Uncertainty principles compared for a three-term power-law potential in five dimensions

A particle in five dimensions has H = −∇² + V with V = 9r² − r − 2/r (ħ²/2m = 1). E₀ is its lowest energy with angular momentum ℓ = 1. Find which inequalities for the kinetic energy T bound E₀, and how well.

Bounds are rounded outwards (lower ones down, upper ones up). Gaps and percentages come from the rounded numbers as printed.

Writing ψ = rYf(r), with Y a spherical harmonic, makes f a radial function in 7 dimensions, with ∇²f = f″ + 6f′/r and weight r⁶.

The radial field r^q has divergence (q + 6)r^(q − 1), so Cauchy–Schwarz gives 4T⟨r^(2q)⟩ ≥ (q + 6)²⟨r^(q − 1)⟩². The power means ⟨r^k⟩^(1/k) grow with k.

Hardy, q = −1. T ≥ (25/4)⟨1/r²⟩, so H ≥ U = 9r² − r − 2/r + 25/(4r²), and
  r²(U − 95/8) = 9r⁴ − r³ − 95r²/8 − 2r + 25/4 = 9(r² − r/18 − 3/4)² + (115/72)(r − 99/115)² + 7/1840 ≥ 0
gives E₀ ≥ 95/8 = 11.875.

Coulomb, q = 0. With s = 1/⟨1/r⟩, T ≥ 9/s². But ⟨r⟩ ≥ s points the wrong way for −r, so the minimum of 9s² − s − 2/s + 9/s², about 14.99, is not shown to be a bound.

Heisenberg, q = 1. With s = √⟨r²⟩, T ≥ 49/(4s²). But ⟨1/r⟩ ≥ 1/s points the wrong way for −2/r, so the minimum of 9s² − s − 2/s + 49/(4s²), about 18.06, is not shown to be a bound. Numerically it lies above E₀.

Sharing T. A share α holds off the attraction, as αT − 2⟨1/r⟩ ≥ −1/(9α) by q = 0, and the rest uses q = 1, with s = √⟨r²⟩ and T ≥ 49/(4s²). The best share is near 0.10. For α = 1/10 the rest is at least F = 9s² − s + 441/(40s²), and
  s²(F − 94/5) = 9s⁴ − s³ − 94s²/5 + 441/40 = (s − 13/12)²(9s² + 37s/2 + 653/240) + 8(s − 949/960)² + 4867/345600 ≥ 0
gives E₀ ≥ −10/9 + 94/5 = 796/45 > 17.6888.

Upper bound. The mean energy of any trial state is at least E₀. The state f = e^(−a²r²/2) has ⟨rⁿ⁺²⟩/⟨rⁿ⟩ = (n + 7)/(2a²) and ⟨r⟩ = 16/(5√π·a), and kinetic energy 7a²/2. So ⟨H⟩ = 7a²/2 + 63/(2a²) − 16/(5√π·a) − 32a/(15√π), which has a minimum near a = 1.75, and a = 7/4 gives E₀ ≤ 343/32 + 72/7 − 64/(35√π) − 56/(15√π) < 17.8665.

So 17.6888 ≤ E₀ ≤ 17.8665, a gap of 1.6% of the kinetic energy (10.8). Numerically (uncertified) E₀ ≈ 17.86268. On the same scale the lower bounds 11.8750 and 17.6888 miss it by 55% and 1.6%, and the upper by 0.035%.